BHe⁶⁺ at a bond length of 0.4: a lower bound from the local energy, built term by term

An electron moves around two fixed nuclei on the z axis: A, of charge 5, at z = −0.2, and B, of charge 2, at z = 0.2. The boron nucleus is A, not B. The electron's distances are a from A and b from B. E is the ground-state energy. In atomic units, without the constant Coulomb energy between A and B,
  H = −∇²/2 + V, with V = −5/a − 2/b.
A large variational calculation gives E ≈ −17.5588 (computed), and the continuum starts at 0. The task is to prove a lower bound without a basis set.

The configurations are |a − b| ≤ 0.4 ≤ a + b. Let c = (a² + b² − 0.16)/(2ab), the cosine of the angle between the directions to A and B. The lowest state is unique and has no nodes, so it is a function of a and b. With Δ = ∇²,
  |∇a|² = 1, |∇b|² = 1, ∇a·∇b = c, Δa = 2/a, Δb = 2/b.

The local energy of φ = exp(−S) is
  W = Hφ/φ = V + ΔS/2 − |∇S|²/2.
For any state ψ of this form, integration by parts gives ⟨ψ|H − W|ψ⟩ = ∫|∇ψ − ψ∇φ/φ|²/2 ≥ 0, so E ≥ inf W (Barta's inequality). Here S must be finite inside the region. It may have cusps, but no kink across a surface, which would add a delta function to W. W is concave in the coefficients of S, so optimizing them is a convex problem with one constraint for each configuration, and only a few constraints are active. Adding a multiple of f to S changes W at the rate Δf/2 − ∇S·∇f. It can raise the best bound by at most its coefficient times the sum of these rates, weighted by the active constraints' Lagrange multipliers. Limits are for ε → 0⁺. Where W diverges, the constraint is that its leading coefficient is not negative, and the rates are those of that coefficient. The rates use the printed coefficients. Multipliers and optimized values are only computed. The multipliers add up to 1, apart from those where W diverges, and negligible ones are left out. “Proved” means that W ≥ the bound, with its denominators cleared, was verified rigorously for all configurations by Bernstein subdivision. Proved bounds are rounded down, and the gaps and their percentages come from the bounds and E as printed.

Start with S = αa + βb, for which
  W = (α − 5)/a + (β − 2)/b − α²/2 − β²/2 − αβc.
With β = 2 and α = 5, E ≥ −24.5 is proved, which leaves a gap of 6.9 to the computed E.
At the optimum, the active constraints are:
  (1) a = 0.5, b = 0.9 (on the axis, on the side of A): W = −α²/2 − αβ − β²/2 + 2α + 10β/9 − 110/9, multiplier 1
  (2) a = 0.4 + ε, b = ε (at B): εW → β − 2, multiplier 5.9
  (3) a = ε, b = 0.4 + ε (at A): εW → α − 5, multiplier 5
Constraint (1) lies on a = b − 0.4, where
  W = (β − 2)/b − (α + β)²/2 + 5(α − 5)/(5b − 2).

Each new term comes from a scan of simple ones, with constants sized from the variational wave function. Every candidate in turn is added, with all the coefficients roughly optimized, and one is picked by how much of the gap it closes, with a penalty for a long Δf. The other candidates shown are sampled afterwards, favouring those that gain, but leaving out any that beat it or nearly tie. Pairs of the candidates shown are tried too, though some may be skipped. A pair is kept only if it looks clearly better than those tried that include the term picked and have no tiny coefficient. The search also tries dropping a term that it added earlier, or changing any constant in it. These tries are reported only when they are adopted.

Round 1. About 35 candidates are tried for a term γf, including these:
  f = (a − b)², Δf = 12 − 4a/b − 4b/a − 4c.
  f = a/(0.5 + b), Δf = 2/(a(0.5 + b)) − 2a/(b(0.5 + b)²) − 2c/(0.5 + b)² + 2a/(0.5 + b)³.
  f = b²/(0.5 + b), Δf = 6/(0.5 + b) − 6b/(0.5 + b)² + 2b²/(0.5 + b)³.
  f = (a − b)⁶, Δf = 12(a − b)⁵/a − 12(a − b)⁵/b + 60(1 − c)(a − b)⁴.
With all the coefficients optimized again:
  f | rates at (1), (2), (3) | weighted sum | best γ | bound
  (a − b)² | −0.71, −0.8, −0.8 | −9.4 | −0.99 | −18.4
  a/(0.5 + b) | −2.4, −1.6, 1.1 | −6.3 | −1.3 | −21.6
  b²/(0.5 + b) | −5.0, 0, 0 | −5 | no gain (meaning under about 1% of what is left to gain)
  (a − b)⁶ | −0.055, −0.061, −0.061 | −0.72 | −13 | −20.5
Keep (a − b)², so that S = αa + βb + γ(a − b)².
With γ = −1, β = 1.26 and α = 4.4, E ≥ −18.4 is proved, which leaves a gap of 0.84.
At the optimum, the active constraints are:
  (1) a = 0.176, b = 0.437 (on the side of A): multiplier 0.89
  (2) a = 0.505, b = 0.105 (on the axis, on the side of B): multiplier 0.11
Constraint (2) lies on a = 0.4 + b, where
  W = (5β − 4γ − 10)/(5b) − (α + β)²/2 + (5α + 4γ − 25)/(2 + 5b).

Round 2. About 30 candidates are tried for a term δf, including these:
  f = (a − b)³, Δf = −6a²/b + 30a + 6b²/a − 30b − 12ac + 12bc.
  f = ab/(0.1 + ab), Δf = −2(4 − 75a² − 40ab − 75b² + 250a³b + 250ab³)/(5ab(1 + 10ab)³).
  f = ln(0.1 + a), Δf = 2/(a(0.1 + a)) − 1/(0.1 + a)².
  f = ln(0.3 + a²), Δf = 6/(0.3 + a²) − 4a²/(0.3 + a²)².
  f = ab, Δf = 2a/b + 2b/a + 2c. It makes ε²W → −2δ² at a = 1/ε + 0.4, b = 1/ε, so δ = 0.
  f = b²/(1 + b), Δf = 6/(1 + b) − 6b/(1 + b)² + 2b²/(1 + b)³.
  f = a²/(0.3 + a), Δf = 6/(0.3 + a) − 6a/(0.3 + a)² + 2a²/(0.3 + a)³.
With all the coefficients optimized again:
  f | rates at (1), (2) | weighted sum | best δ | bound
  (a − b)³ | −0.75, −3.6 | −1.1 | −0.51 | −17.86
  ab/(0.1 + ab) | −3.4, 0.57 | −3.0 | −0.083 | −18.24
  ln(0.1 + a) | −4.9, −7.4 | −5.2 | −0.039 | −18.19
  ln(0.3 + a²) | 2.9, −6.6 | 1.9 | 0.11 | −18.19
  b²/(1 + b) | 0.11, 1.4 | 0.25 | 0.21 | −18.33
  a²/(0.3 + a) | 1.1, −3.0 | 0.65 | 0.31 | −18.19
Keep (a − b)³, so that S = αa + βb + γ(a − b)² + δ(a − b)³.
With δ = −0.5, γ = −0.98, β = 1.06 and α = 4.53, E ≥ −17.88 is proved, which leaves a gap of 0.32.
At the optimum, the active constraints are:
  (1) a = 0.24, b = 0.38 (on the side of A): multiplier 0.74
  (2) a = 0.11, b = 0.51 (on the axis, on the side of A): multiplier 0.21
  (3) a = 0.51, b = 0.11 (on the axis, on the side of B): multiplier 0.05

Round 3. About 30 candidates are tried for a term ηf, including these:
  f = ln(0.1 + ab), Δf = 2a/(b(0.1 + ab)) + 2b/(a(0.1 + ab)) + 2c/(0.1 + ab) − a²/(0.1 + ab)² − b²/(0.1 + ab)² − 2abc/(0.1 + ab)².
  f = ab. It makes ε²W → −2η² at a = 1/ε + 0.4, b = 1/ε, so η = 0.
  f = ln(0.3 + a²).
  f = (a − b)⁶.
  f = ln(0.5 + ab), Δf = 2a/(b(0.5 + ab)) + 2b/(a(0.5 + ab)) + 2c/(0.5 + ab) − a²/(0.5 + ab)² − b²/(0.5 + ab)² − 2abc/(0.5 + ab)².
  f = ln(1 + a), Δf = 2/(a(1 + a)) − 1/(1 + a)².
  f = 1/(a + b), Δf = −8/(25ab(a + b)³).
With all the coefficients optimized again:
  f | rates at (1), (2), (3) | weighted sum | best η | bound
  ln(0.1 + ab) | −2.8, 7.4, 7.4 | −0.15 | no gain
  ln(0.3 + a²) | 0.83, 5.4, −6.5 | 1.4 | 0.068 | −17.80
  (a − b)⁶ | 0.0094, −0.44, −0.44 | −0.11 | −0.45 | −17.83
  ln(0.5 + ab) | −0.18, 3.7, 3.7 | 0.83 | 0.27 | −17.67
  ln(1 + a) | −0.97, 2.7, −2.6 | −0.28 | −0.46 | −17.79
  1/(a + b) | 11, 17, 17 | 13 | 0.015 | −17.70
Keep ln(0.5 + ab), so that S = αa + βb + γ(a − b)² + δ(a − b)³ + η ln(0.5 + ab).
With η = 0.27, δ = −0.5, γ = −0.83, β = 0.894 and α = 4.374, E ≥ −17.672 is proved, which leaves a gap of 0.11.
At the optimum, the active constraints are:
  (1) a = 0.2, b = 0.6 (on the axis, on the side of A): multiplier 0.46
  (2) a = 0.166, b = 0.305 (on the side of A): multiplier 0.43
  (3) a = 0.6, b = 0.2 (on the axis, on the side of B): multiplier 0.11

Round 4. About 30 candidates are tried for a term ζf, including these:
  f = a/(1 + b), Δf = 2/(a(1 + b)) − 2a/(b(1 + b)²) − 2c/(1 + b)² + 2a/(1 + b)³.
  f = ln(0.2 + (a − b)²), Δf = 4(a − b)/(a(0.2 + (a − b)²)) − 4(a − b)/(b(0.2 + (a − b)²)) + 4(1 − c)/(0.2 + (a − b)²) + 8(a − b)²(c − 1)/(0.2 + (a − b)²)².
  f = ab/(0.5 + ab), Δf = −2(4 − 75a² − 8ab − 75b² + 50a³b + 50ab³)/(25ab(1 + 2ab)³).
  f = (a − b)⁶.
  f = b²/(0.2 + b), Δf = 6/(0.2 + b) − 6b/(0.2 + b)² + 2b²/(0.2 + b)³.
  f = (a − b)⁵, Δf = 10(a − b)⁴/a − 10(a − b)⁴/b + 40(1 − c)(a − b)³.
With all the coefficients optimized again:
  f | rates at (1), (2), (3) | weighted sum | best ζ | bound
  a/(1 + b) | −0.42, 1.1, −3.4 | −0.094 | −0.092 | −17.667
  ln(0.2 + (a − b)²) | −7.4, 14, −7.4 | 1.8 | 0.020 | −17.645
  ab/(0.5 + ab) | −1.6, 1.1, −1.6 | −0.44 | −0.10 | −17.646
  (a − b)⁶ | −0.20, 0.016, −0.20 | −0.11 | −0.63 | −17.625
  b²/(0.2 + b) | −3.62, 3.97, 0.163 | 0.060 | no gain
  (a − b)⁵ | 0.43, −0.080, −0.43 | 0.12 | 0.35 | −17.637
Keep (a − b)⁶, so that S = αa + βb + γ(a − b)² + δ(a − b)³ + η ln(0.5 + ab) + ζ(a − b)⁶.
With ζ = −0.6, η = 0.28, δ = −0.53, γ = −0.817, β = 0.883 and α = 4.377, E ≥ −17.627 is proved, which leaves a gap of 0.068.
At the optimum, the active constraints are:
  (1) a = 0.268, b = 0.65 (on the side of A): multiplier 0.42
  (2) a = 0.197, b = 0.281 (on the side of A): multiplier 0.29
  (3) a = 0.113, b = 0.423 (on the side of A): multiplier 0.21
  (4) a = 0.445, b = 0.139 (on the side of B): multiplier 0.08

Round 5. About 30 candidates are tried for a term κf, including these:
  f = (a − b)⁵.
  f = ln(0.3 + a²).
  f = ln(0.05 + ab), Δf = −4(4 − 75a² − 75b² − 500a³b − 500ab³)/(5ab(1 + 20ab)²).
  f = 1/(a + b).
With all the coefficients optimized again:
  f | rates at (1), (2), (3), (4) | weighted sum | best κ | bound
  (a − b)⁵ | 0.17, −0.017, −0.23, 0.043 | 0.022 | 0.072 | −17.624
  ln(0.3 + a²) | −1.1, 3.2, 5.6, −3.8 | 1.3 | 0.020 | −17.613
  ln(0.05 + ab) | −14, 3.4, 7.9, 4.9 | −2.8 | −0.010 | −17.605
  1/(a + b) | 12, −12, 3.9, 11 | 3.3 | 0.0024 | −17.619
Keep ln(0.05 + ab), so that S = αa + βb + γ(a − b)² + δ(a − b)³ + η ln(0.5 + ab) + ζ(a − b)⁶ + κ ln(0.05 + ab).
With κ = −0.01, ζ = −0.6, η = 0.26, δ = −0.53, γ = −0.847, β = 0.9204 and α = 4.413, E ≥ −17.607 is proved, which leaves a gap of 0.048.

In all, S = 4.413a + 0.9204b − 0.847(a − b)² − 0.53(a − b)³ + 0.26 ln(0.5 + ab) − 0.6(a − b)⁶ − 0.01 ln(0.05 + ab)
gives E ≥ −17.607. The gap is 0.69% of the first one, and 0.27% of the binding energy. Optimized, all the terms give −17.605, and leaving out one that was added earlier would give:
  without (a − b)²: −18.86
  without (a − b)³: −18.11
  without ln(0.5 + ab): −17.78
  without (a − b)⁶: −17.649